Casimir inequalities for the spin-1 Heisenberg J₁–J₂ chain

Each site n ∈ ℤ has a spin Sₙ of length 1 (ħ = 1), and

H = Σₙ [−2 Sₙ·Sₙ₊₁ + Sₙ·Sₙ₊₂].

Bound the ground-state energy per site, e, in exact rationals by adding angular momenta.

Bounds and percentage ranges are rounded outwards (lower ends down, upper ends up), but a fraction's decimal after ≈ is rounded to the nearest. The gap and percentages come from the printed bounds.

Averaged over n, let x = ⟨Sₙ·Sₙ₊₁⟩ and y = ⟨Sₙ·Sₙ₊₂⟩, so that e = −2x + y. A block here is two groups of spins, with one coupling inside each and one between them. The pairs in a group of total length A add up to [A(A + 1) − Σs(s + 1)]/2, and groups of lengths A ≥ B have a scalar product in [−B(A + 1), AB]. A block's lowest level is a linear inequality on the means, and a linear program combines these.

Single bonds give x ≤ 1 and y ≥ −2, so e ≥ −2 − 2 = −4.

Blocks of three spins:
- With S₁ + S₃ of length 0, 1 or 2, −S₂·(S₁ + S₃) + S₁·S₃ is at least 0 − 2 = −2, −1 − 1 = −2 or −2 + 1 = −1, so −2x + y ≥ −2 (the last optimum had −4).
Then e = (−2x + y) ≥ −2. An optimal point is x = 1/4, y = −3/2. Such blocks of four, five or six gain nothing in x and y alone.

All two-group blocks of up to six among seven consecutive spins, with 6 unknowns, stay at −2.

From above, take products of blocks in which two groups at full length are coupled to their least total spin. The projection theorem gives the moments, and a bond between blocks has their product. Periods of 1, 2, 3, 4 and 6 sites were searched.
- Single spins, repeated every site: point S₁ up. Then x = 1 and y = 1, so e ≤ −1.
- Pairs, repeated every six sites: couple S₄ with S₆ to a singlet, so that ⟨S₄·S₆⟩ = −2; point S₁, S₂, S₃ up and S₅ down. Then x = (2×1 + 4×0)/6 = 1/3 and y = (1 + 2×0 − 2×1 − 2)/6 = −1/2, so e ≤ −7/6 ≈ −1.1667.
- Up to four spins, repeated every four sites: couple S₁ + S₆ (spin 2) with S₃ + S₄ (spin 2) to a singlet, so that, for example, ⟨S₁·S₃⟩ = −3/2. Then x = (3×0 + 1)/4 = 1/4 and y = (−2×3/2 + 2×0)/4 = −3/4, so e ≤ −5/4 = −1.25.

Numerically, weighted clusters of 8 spins certify e ≥ −1.769 (1 s), and a matrix-product state of bond dimension 32 certifies e ≤ −1.701 (0.7 s). The gap between the rational bounds −2 and −5/4 is 0.750, about 44% of |e| ≈ 1.701. By the numerical bounds, the rational lower bound's own error is 30 to 40% of that gap.

The matrix-product state has x = 0.350 and y = −1.001 (uncertified).

With coupling J on the y bonds, e = −2x + Jy. Other blocks then matter too:
- With S₁ + S₃ of length 0, 1 or 2, −2 S₂·(S₁ + S₃) + S₁·S₃ is at least 0 − 2 = −2, −2 − 1 = −3 or −4 + 1 = −3, so −4x + y ≥ −3.
- S₃·(S₁ + S₅) ≥ −1×(2 + 1), so y ≥ −3/2.

J | optimal x, y | e ≥
0 to 1/2 | 1, 1 | −2 + J
1/2 to 1 | 1/2, −1 | −1 − J
1 to 8 | 1/4, −3/2 | −1/2 − (3/2)J

The trial state that gave −1 now has energy −2 + J, so it is a ground state for 0 ≤ J ≤ 1/2.